Temple and Lehmann bounds for a sum of two powers in the s wave

In the continuum in three dimensions, H = −∇² + V(r) (ħ = 1, mass ½), with V(r) = r³ + 4√r. Bound the lowest level E with ℓ = 0, using N-term polynomials in r times r e^(−1.75r) or in r² times r e^(−0.8r²) as reduced radial functions. Errors are relative to the kinetic energy.

Bounds are rounded outwards (lower ones down, upper ones up), and Temple's parameter ρ is rounded down. Errors and the gap come from the printed numbers.

Temple's bound, E ≥ ⟨H⟩ − σ²/(ρ − ⟨H⟩) with σ² = ⟨H²⟩ − ⟨H⟩², follows from (H − E)(H − ρ) ≥ 0. It needs a ρ above ⟨H⟩ and no higher than the rest of this sector's spectrum. Interval arithmetic shows V ≥ −0.041 + 3.4225r². That harmonic potential, a constant plus b²r² with b = 1.85, adds b(4n + 3) to that constant for n nodes. It therefore has its second level at −0.041 + 1.85·7 ≈ 12.909, so take ρ = 12.9. For reference, node counting gives 7.1988078 < E < 7.1988079, with a kinetic energy near 2.49. The tables give the N-term Ritz upper bound, that state's variance and Temple bound, and Lehmann's lower bound. Brackets give errors from the middle of the node count's interval.

For u = r e^(−1.75r), Hu/u = 3.5/r − 3.0625 + 4√r + r³. ⟨1/r⟩ = 7/4 = 1.75, ⟨√r⟩ = 15√14 √π/112 ≈ 0.888203 and ⟨r³⟩ = 480/343 ≈ 1.39942, so ⟨H⟩ ≈ 8.01473. The square is 12.25/r² − 21.4375/r + 28/√r + 9.37890625 − 24.5√r + 16r + 7r² − 6.125r³ + 8r^(7/2) + r⁶, so ⟨H²⟩ ≈ 75.031 − 37.516 + 34.818 + 9.379 − 21.761 + 13.714 + 6.857 − 8.571 + 14.356 + 10.967 ≈ 97.274 and σ² ≈ 33.038. Temple subtracts 33.038/4.8853 ≈ 6.763.
With u normalized and ru added, the matrices of 1, H and H² are S ≈ [[1, 0.857143], [0.857143, 0.979592]], H ≈ [[8.01473, 6.82681], [6.82681, 10.3659]] and G ≈ [[97.2742, 60.7736], [60.7736, 175.433]]. From the unrounded entries, Ritz's equation is λ² − 26.5987λ + 148.938 ≈ 0. Lehmann's bound, the best Temple bound in the span, is the root below ρ of det(G − ρH − λ(H − ρS)), here λ² − 61.8640λ + 147.010 ≈ 0.
N | Ritz | its σ² | its Temple bound | Lehmann
1 | 8.02 (33%) | 33.0 | 1.25 (239%) | 1.25 (239%)
2 | 8.02 (33%) | 32.33 | 1.39 (233%) | 2.47 (190%)
3 | 7.421 (8.9%) | 9.94 | 5.60 (64%) | 6.45 (30%)
4 | 7.253 (2.2%) | 5.41 | 6.29 (36%) | 6.96 (9.6%)
6 | 7.224 (1.0%) | 3.34 | 6.63 (23%) | 7.06 (5.6%)
8 | 7.2028 (0.16%) | 0.777 | 7.06 (5.6%) | 7.173 (1.0%)
At N = 8 (50 ms), the Ritz state's innermost 1% of probability carries 77% of σ², and its outermost 1% carries 11%.

For u = r e^(−0.8r²), Hu/u = 4.8 + 4√r − 2.56r² + r³. ⟨√r⟩ ≈ 0.92208323, ⟨r²⟩ = 15/16 = 0.9375 and ⟨r³⟩ = 5√10/(8√π) ≈ 1.1150776, so ⟨H⟩ ≈ 7.2034105. The square is 23.04 + 38.4√r + 16r − 24.576r² − 20.48r^(5/2) + 9.6r³ + 8r^(7/2) + 6.5536r⁴ − 5.12r⁵ + r⁶, so ⟨H²⟩ ≈ 23.0400000 + 35.4079959 + 14.2729929 − 23.0400000 − 20.6546643 + 10.7047447 + 10.1099426 + 9.6000000 − 10.7047447 + 3.2043457 ≈ 51.940613 and σ² ≈ 0.051490. Temple subtracts 0.051490/5.6966 ≈ 0.009039.
Adding r²u gives S ≈ [[1, 0.9375], [0.9375, 1.46484]], H ≈ [[7.20341, 6.87488], [6.87488, 14.7387]] and G ≈ [[51.9406, 51.3049], [51.3049, 165.106]]. From the unrounded entries, Ritz's equation is λ² − 21.162918λ + 100.53079 ≈ 0. Lehmann's is λ² − 21.746509λ + 104.70119 ≈ 0.
N | Ritz | its σ² | its Temple bound | Lehmann
1 | 7.20342 (0.19%) | 0.0515 | 7.1943 (0.18%) | 7.1943 (0.18%)
2 | 7.19968 (0.035%) | 0.0244 | 7.1953 (0.14%) | 7.1954 (0.14%)
3 | 7.19958 (0.031%) | 0.0225 | 7.1956 (0.13%) | 7.1956 (0.13%)
4 | 7.19931 (0.020%) | 0.0179 | 7.1961 (0.11%) | 7.1961 (0.11%)
6 | 7.19896 (0.0061%) | 0.00825 | 7.1975 (0.053%) | 7.1975 (0.053%)
8 | 7.198872 (0.0026%) | 0.00474 | 7.19804 (0.031%) | 7.19804 (0.031%)
At N = 8 (70 ms), the Ritz state's innermost 1% of probability carries 48% of σ², and its outermost 1% carries 11%. The node count's ρ = 13.89 would take Lehmann's bound to 7.19830 (0.020%).

With ρ = 12.9, the tables give at best 7.19804 ≤ E ≤ 7.198872, a gap of 0.033%.